Random isotopes in a harmonic three-dimensional Lieb lattice: the zero-point energy

Atoms of mass 1 on the infinite three-dimensional Lieb lattice (A sites at the corners of cubes and B sites on their edges) have one displacement x each. An A site (1/4 of all) has 6 neighbours, and a B site has 2 neighbours. A bond costs ½K(x_i − x_j)², with K = 1. Independently, with probability 2/3, each atom has its mass multiplied by 2.
Bound the quantum ground-state energy per atom, e, with ħ = 1.

Bounds and ranges, including those in percent, are rounded outwards (lower ends down, upper ends up). Gaps and other percentages come from the printed bounds.

Let ξ = 1 or 1/2 be the factor on an atom's inverse mass, so that ξ_k = ⟨ξᵏ⟩ = 2/3, 1/2, 5/12, 3/8, 17/48. With D the force-constant matrix in mass-weighted coordinates, e = ½ tr √D per atom. This is 0.799862 to 0.799918 if every ξ = 1, and 0.565588 to 0.565628 if every ξ = 1/2. It is jointly concave in the ξ's and, as a trace norm, jointly convex in their square roots. By Jensen's inequality, the uniform crystal with ξ = 2/3 gives e ≤ 0.65313, and that with ξ = 0.6476 ≤ ⟨√ξ⟩² gives e ≥ 0.64367. The latter is also the energy of two pure domains, up to rounding.

At most μ₀ = 1 mode per atom can have ω > 0. The moments μ_k = tr Dᵏ per atom are sums over closed walks on the atoms. Staying has the weight 6/m on A and 2/m on B, and stepping along a bond −K/m. Using one atom j times brings a factor ξ_j:
μ₁ = 3ξ₁ = 2
μ₂ = 12ξ₂ + 3ξ₁² = 22/3
μ₃ = 60ξ₃ + 36ξ₁ξ₂ = 37
μ₄ = 336ξ₄ + 240ξ₁ξ₃ + 75ξ₂² + 18ξ₁²ξ₂ = 2585/12
μ₅ = 1968ξ₅ + 1680ξ₁ξ₄ + 780ξ₂ξ₃ + 240ξ₁²ξ₃ + 120ξ₁ξ₂² = 24191/18

Now 2e sums ω over the modes, and μ_k sums ω²ᵏ. By Hölder's inequality, e ≤ ½√(μ₀μ₁) ≤ 0.7072 and e ≥ ½√(μ₁³/μ₂) ≥ 0.5222. Polynomials that are nonnegative for ω ≥ 0 and have no odd power beyond ω, summed over the modes, do better:
(ω − 1)²(ω − 2.5)²(ω² + 7ω + 14.75) = ω⁶ − 17ω⁴ + 138.1875ω² − 214.375ω + 92.1875 ≥ 0, so 428.75e ≤ 92.1875μ₀ + 138.1875μ₁ − 17μ₂ + μ₃, or e ≤ 0.6552.
ω(ω − 1.5)²(ω − 2.5)²(316ω³ + 2528ω² + 7201ω + 7680) = 316ω⁸ − 5597ω⁶ + 36387.25ω⁴ − 129135.9375ω² + 108000ω ≥ 0, so 216000e ≥ 129135.9375μ₁ − 36387.25μ₂ + 5597μ₃ − 316μ₄, or e ≥ 0.6039.

Such polynomials with n double roots need the moments up to μ_2n, and the best roots are Gauss nodes. The moments are exact, from an expansion in the fluctuations of ξ with the listed number of terms.
n | μ_2n/μ_(2n−1) | terms | e ≥ | e ≤ | gap/upper bound | seconds from n − 1 to n
2 | 5.82 | 80 | 0.609 | 0.655 | 7.0% | 0.003
3 | 6.48 | 464 | 0.6336 | 0.6474 | 2.1% | 0.004
4 | 6.70 | 2112 | 0.6386 | 0.6453 | 1.0% | 0.009
5 | 6.79 | 11312 | 0.6414 | 0.6448 | 0.53% | 0.03
6 | 6.83 | 49428 | 0.64264 | 0.64444 | 0.28% | 0.2
8 | 6.87 | 1123160 | 0.64362 | 0.64429 | 0.10% | 5
The moments haven't caught up with the lower bound from uniform crystals, and 0.64367 ≤ e ≤ 0.64429.

The random mixture lies at most 0.095% above two pure domains. At other probabilities, with n = 7 or the domains for the lower bound:
probability | μ₁ | μ₂ | e ≥ | e ≤ | excess over domains
0.1 | 2.85 | 13.8075 | 0.77643 (domains) | 0.77678 | at most 0.045%
0.25 | 2.625 | 12.046875 | 0.74129 (domains) | 0.74186 | at most 0.077%
0.5 | 2.25 | 9.1875 | 0.68272 (domains) | 0.68344 | at most 0.11%
0.75 | 1.875 | 6.421875 | 0.62415 (domains) | 0.62474 | at most 0.094%
0.9 | 1.65 | 4.8075 | 0.58901 (domains) | 0.58940 | at most 0.066%